Ground-state bootstrap of two coupled Kerr oscillators with two-photon driving

Bosonic modes a and b have, with no cut-off on the number of quanta,
  H = a†²a² + 2b†²b² − 2b†b + 0.25(b†² + b²) + 2(a†b + b†a).
Bound its lowest eigenvalue E₀ on both sides.

Bounds, including derived ones, are rounded outwards (lower ones down, upper ones up). Widths and growth factors come from the printed numbers.

Means are taken in a ground state, averaged over (a, b) → (−a, −b) and complex conjugation, so they are real. The equations of motion are
  [a, H] = 2a†a² + 2b
  [b, H] = 4b†b² + 2a + 0.5b† − 2b
Stationarity, ⟨[O, H]⟩ = 0, gives
  O = a²: 4⟨a†a³⟩ + 2⟨a²⟩ + 4⟨ab⟩ = 0
  O = a†b: −2⟨a†b†a²⟩ + 4⟨b†²ab⟩ + 2⟨a†a⟩ + 0.5⟨ab⟩ − 2⟨b†a⟩ − 2⟨b†b⟩ = 0
  O = ab: 2⟨a†a²b⟩ + 4⟨b†ab²⟩ + 2⟨a²⟩ − 2⟨ab⟩ + 0.5⟨b†a⟩ + 2⟨b²⟩ = 0
  O = b²: 8⟨b†b³⟩ + 4⟨ab⟩ + ⟨b†b⟩ + 0.5 = 0
No operator lowers the ground energy, so ⟨O†[H, O]⟩ ≥ 0:
  O = a: −2⟨a†²a²⟩ − 2⟨b†a⟩ ≥ 0
  O = a†: 2⟨a†²a²⟩ + 4⟨a†a⟩ + 2⟨b†a⟩ ≥ 0
  O = b: −4⟨b†²b²⟩ − 2⟨b†a⟩ − 0.5⟨b²⟩ + 2⟨b†b⟩ ≥ 0
  O = b†: 4⟨b†²b²⟩ + 2⟨b†a⟩ + 0.5⟨b²⟩ + 6⟨b†b⟩ − 2 ≥ 0
  O = a†a: −2⟨b†a⟩ ≥ 0
  O = a†b: 2⟨a†²b†a²b⟩ − 4⟨a†b†²ab²⟩ − 2⟨a†b†a²⟩ − 0.5⟨a†ab²⟩ + 6⟨a†b†ab⟩ + 2⟨b†²ab⟩ − 4⟨b†²b²⟩ − 2⟨b†a⟩ − 0.5⟨b²⟩ + 2⟨b†b⟩ ≥ 0

For a short certificate, H equals −6.4 + Σ v†Gv, where the positive pivots of G's Gaussian elimination show that it is a sum of squares:
  v = (b†b, b†a, a†b, a†a, 1), G = [2, 0.54, −0.54, −0.39, −2.51; 0.54, 0.4, 0, −0.31, 0.13; −0.54, 0, 0.38, 0.31, 0.895; −0.39, −0.31, 0.31, 1, −0.759; −2.51, 0.13, 0.895, −0.759, 6.247], pivots ≈ 2.0, 0.25, 0.15, 0.070, 0.055
    v†Gv = a†²a² + 2b†²b² − 0.118a†a + 1.875(a†b + b†a) − 2.64b†b + 6.247
  v = (b, a, b†, a†), G = [0.51, 0.16, 0.25, −0.064; 0.16, 0.095, 0.064, 0; 0.25, 0.064, 0.13, −0.035; −0.064, 0, −0.035, 0.023], pivots ≈ 0.51, 0.045, 0.0028, 0.0031
    v†Gv = 0.118a†a + 0.125(a†b + b†a) + 0.25(b†² + b²) + 0.64b†b + 0.153
So E₀ ≥ −6.4.

By themselves, squares O†O with O above degree 2 add nothing, since their leading terms can't cancel. They count in the rows that impose both ⟨O†O⟩ ≥ 0 and ⟨O†[H, O]⟩ ≥ 0. The table has the least and greatest ⟨H⟩ that the constraints allow, for all O up to a degree, from exactly checked semidefinite duals. The width between them is relative to 1.66, the best upper bound's gain over the best coherent state, whose energy is about −3.527.

constraints | free moments | lower | upper | width | seconds
squares only | 25 | −5.36 | none | — | 0.03
both, degree 2 | 35 | −5.32 | −1.28 | 2.4 | 0.08
both, degree 3 | 76 | −5.252 | −4.80 | 0.27 | 0.5
both, degree 4 | 138 | −5.18790892 | −5.05 | 0.083 | 5

A trial state with 30 oscillator states a mode gives E₀ ≤ −5.18790891. With constraints left out at degree 4, each bound's distance from the opposite end of the best interval, [−5.18790892, −5.18790891], grows by the factor in brackets:

restriction | lower | upper
O above degree 2 only annihilates | −5.32 (×1.3×10⁷) | −1.98 (×23)
O above degree 2 has at most one creation operator | −5.205 (×1.7×10⁶) | −4.43 (×5.5)
no O above degree 2 mixes modes | −5.268 (×8.0×10⁶) | −3.15 (×15)
⟨O†[H, O]⟩ ≥ 0 only to degree 3, stationarity kept | −5.18790892 (×1.0) | −5.04 (×1.1)
⟨O†O⟩ only to degree 3 | −5.200 (×1.2×10⁶) | −5.02 (×1.2)

With ⟨H⟩ at most the trial state's energy, the constraints bound other means, beside uncertified values.

mean of | certified at degree 4 | an optimum with squares only
a†a | [1.48695, 1.48697] | 1.32
b†b | [1.51225, 1.51226] | 1.42
a†²a² | [1.17946, 1.17947] | 0.85
a†² + a² | [−0.63752, −0.63751] | −0.75
a†b + b†a | [−2.81457, −2.81456] | −2.59
a†b† + ab | [0.86947, 0.86948] | 1.04
a†b†ab | [1.84410, 1.84411] | 1.56

The best coherent state, rounded to a = i and b = −1.1i, gives E₀ ≤ −3.496. On the Fock states |0, 1⟩, |0, 3⟩, |1, 2⟩, |2, 1⟩, |3, 0⟩,
  H = [−2, 0.25√6, 0, 0, 0; 0.25√6, 6, 2√3, 0, 0; 0, 2√3, 0, 4, 0; 0, 0, 4, 0, 2√3; 0, 0, 0, 2√3, 6],
and the vector (0.06, −0.32, 1, −1, 0.31) gives E₀ ≤ −5.088. The ratio ⟨a†²a²⟩/⟨a†a⟩² is in [0.5334, 0.5335], so the number distribution is narrower than Poisson's. The covariance of a†a and b†b is negative, in [−0.40459, −0.40453].